A donor with mass ratio 5: from a local energy fitted at a few configurations to a proof

An electron moves at distance r from a charge 1 fixed at the origin, and at distance ρ from the z axis. Its mass is 5 along z and 1 across, so throughout, the z terms of ∇² and of products of gradients are divided by 5. E is the ground-state energy. In the crystal's effective atomic units
  H = −∇²/2 + V, with V = −1/r.
A large variational calculation gives E ≈ −0.791086 (computed), and the continuum starts at 0. The task is to prove a lower bound without a basis set.

The configurations are 0 ≤ ρ ≤ r. The lowest state is unique and has no nodes, so it is a function of r and ρ. With Δ = ∇²,
  |∇r|² = 1/5 + 4ρ²/(5r²), |∇ρ|² = 1, ∇r·∇ρ = ρ/r, Δr = 2/r − 4ρ²/(5r³), Δρ = 1/ρ.

The local energy of φ = exp(−S) is
  W = Hφ/φ = V + ΔS/2 − |∇S|²/2.
For any state ψ of this form, integration by parts gives ⟨ψ|H − W|ψ⟩ = ∫|∇ψ − ψ∇φ/φ|²/2 ≥ 0, so E ≥ inf W (Barta's inequality). Here S must be finite inside the region. It may have cusps, but no kink across a surface, which would add a delta function to W. It is easy to choose the coefficients that maximize the lowest W on a sample of configurations, but that proves nothing, since the optimum tends to push W down wherever it is not sampled. So minimize W numerically to find a counterexample, a simple configuration where W is lower, add it to the sample, and optimize again. The coefficients are rounded one at a time, optimizing the rest again. Rounding can lower W a little. The final bound is a round number just below inf W, and its gap to E comes from the printed numbers. Where W can diverge, the constraint is that its leading coefficient is not negative. Limits are for ε → 0⁺.

Take S = αr + βρ³/r² + γρ²/(0.3 + r), for which
  ∂S/∂r = α − 2βρ³/r³ − γρ²/(0.3 + r)²,
  ∂S/∂ρ = 3βρ²/r² + 2γρ/(0.3 + r),
  ΔS = 2α/r + 9βρ/r² − 4αρ²/(5r³) − 74βρ³/(5r⁴) + 32βρ⁵/(5r⁶) + 4γ/(0.3 + r) − 6γρ²/(r(0.3 + r)²) + 4γρ⁴/(5r³(0.3 + r)²) + 8γρ⁴/(5r²(0.3 + r)³) + 2γρ²/(5(0.3 + r)³).
The last two terms of S were picked by scanning about 45 simple ones, with constants sized from the variational wave function. That scan already optimized S over all configurations, and proved E ≥ −0.948 with
  S = 2.34r − 0.57ρ³/r² − 0.4ρ²/(0.3 + r).
Here the coefficients are found again from a sample, and the known optimum's gap to E sets how finely to round, and when to stop.

Begin with a sample of typical configurations, drawn at random from the variational wave function and moved to the nearest points of a coarse grid:
  r = 1.2, ρ = 0.6 (at 30° to the axis): W = −α²/5 − 11αβ/40 − 42αγ/125 − β²/5 − 57βγ/125 − 816γ²/3125 + 3α/4 + 19β/16 + 371γ/375 − 5/6
  r = 1, ρ = 0.6 (at 37° to the axis): W ≈ −1 + 0.856α + 1.35β + 1.01γ − (0.494α + 0.4425β + 0.4554γ)² − (0.3911β + 0.3343γ)²
  r = 0.3, ρ = 0.2 (at 42° to the axis): W ≈ −3.333 + 2.741α + 4.096β + 2.391γ − (0.527α + 0.531β + 0.3631γ)² − (0.4216β + 0.2108γ)²
  r = 0.4, ρ = 0.2 (at 30° to the axis): W ≈ −2.5 + 2.25α + 3.563β + 2.312γ − (0.4472α + 0.3075β + 0.2829γ)² − (0.3248β + 0.2474γ)²
  r = 0.8, ρ = 0.2 (at 14° to the axis): W ≈ −1.25 + 1.219α + 1.266β + 1.703γ − (0.3536α + 0.05524β + 0.1169γ)² − (0.1148β + 0.2227γ)²
  r = 0.3, ρ = 0.1 (at 19° to the axis): W ≈ −3.33 + 3.19α + 4.13β + 3.07γ − (0.38α + 0.118β + 0.136γ)² − (0.185β + 0.185γ)²
  r = 0.44, ρ = 0.4 (at 65° to the axis): W ≈ −2.273 + 1.521α + 1.178β + 1.27γ − (0.6562α + 0.7315β + 0.5571γ)² − (0.352β + 0.1535γ)²
The last three were added one at a time, because the fits to smaller samples overshot the computed E by too much.

Round 1. The best coefficients for the sample are about γ = 2.1, β = −0.99 and α = 0.92, and the lowest W in it is then −0.474. That is above the computed E, so W must be lower somewhere else.
A counterexample is r = 2ε, ρ = ε (at the origin, at 30° to the axis), where
  εW → 9α/20 + 57β/80 − 1/2.
With these coefficients that is −0.79, so W → −∞. Add it to the sample.

Round 2. The best coefficients for the sample are about γ = 0.52, β = −0.73 and α = 2.27, and the lowest W in it is then −0.601. That is above the computed E, so W must be lower somewhere else.
A counterexample is r = 1.6ε, ρ = ε (at the origin, at 39° to the axis), where
  εW → 135α/256 + 13425β/16384 − 5/8.
With these coefficients that is −0.026, so W → −∞. Add it to the sample.

Round 3. The best coefficients for the sample are about γ = 0.47, β = −0.72 and α = 2.31, and the lowest W in it is then −0.610. That is above the computed E, so W must be lower somewhere else.
A counterexample is r = 1/ε, ρ = 1/ε (far away, perpendicular to the axis), where
  W tends to about −(0.707α + 0.707β + 0.707γ)².
With these coefficients that is −2.12. Add it to the sample.

Round 4. The best coefficients for the sample are about γ = −0.58, β = −0.41 and α = 2.28, and the lowest W in it is then −0.840.
A counterexample is r = 0.2, ρ = 0.2 (perpendicular to the axis), where
  W ≈ −5 + 3α + 1.5β + 2.24γ − (0.7071α + 0.7071β + 0.4525γ)².
With these coefficients that is −1.197. Add it to the sample.

Round 5. The best coefficients for the sample are about γ = −0.64, β = −0.53 and α = 2.523, and the lowest W in it is then −0.915.
A counterexample is r = 0.3, ρ = 0.3 (perpendicular to the axis), where
  W ≈ −3.3333 + 2α + β + 1.5833γ − (0.70711α + 0.70711β + 0.53033γ)².
With these coefficients that is −0.975. Add it to the sample.

Round 6. The best coefficients for the sample are about γ = −0.56, β = −0.565 and α = 2.494, and the lowest W in it is then −0.937.
A counterexample is r = 0.5, ρ = 0.3 (at 37° to the axis), where
  W ≈ −2 + 1.712α + 2.7009β + 1.7825γ − (0.49396α + 0.44253β + 0.38604γ)² − (0.39111β + 0.27161γ)².
With these coefficients that is −0.980. Add it to the sample.

Round 7. The best coefficients for the sample are about γ = −0.45, β = −0.57 and α = 2.39, and the lowest W in it is then −0.939.
A counterexample is r = 0.36, ρ = 0.22 (at 38° to the axis), where
  W ≈ −2.7778 + 2.3628α + 3.7052β + 2.2345γ − (0.49938α + 0.45758β + 0.35242γ)² − (0.39709β + 0.23628γ)².
With these coefficients that is −0.958. Add it to the sample.

Round 8. The best coefficients for the sample are about γ = −0.34, β = −0.57 and α = 2.28, and the lowest W in it is then −0.940.
No configuration is much lower now. With S = 2.28r − 0.57ρ³/r² − 0.34ρ²/(0.3 + r), the inequality W ≥ −0.95, with its denominators cleared, was verified rigorously for all configurations by Bernstein subdivision. That proves E ≥ −0.95, which leaves a gap of 0.16 to the computed E. This bound is worse than the −0.948 that the scan had already proved. Without rounding, the lowest W in the sample could reach −0.937 (computed). So no coefficients can give more than about that, and the rest of the gap needs more terms.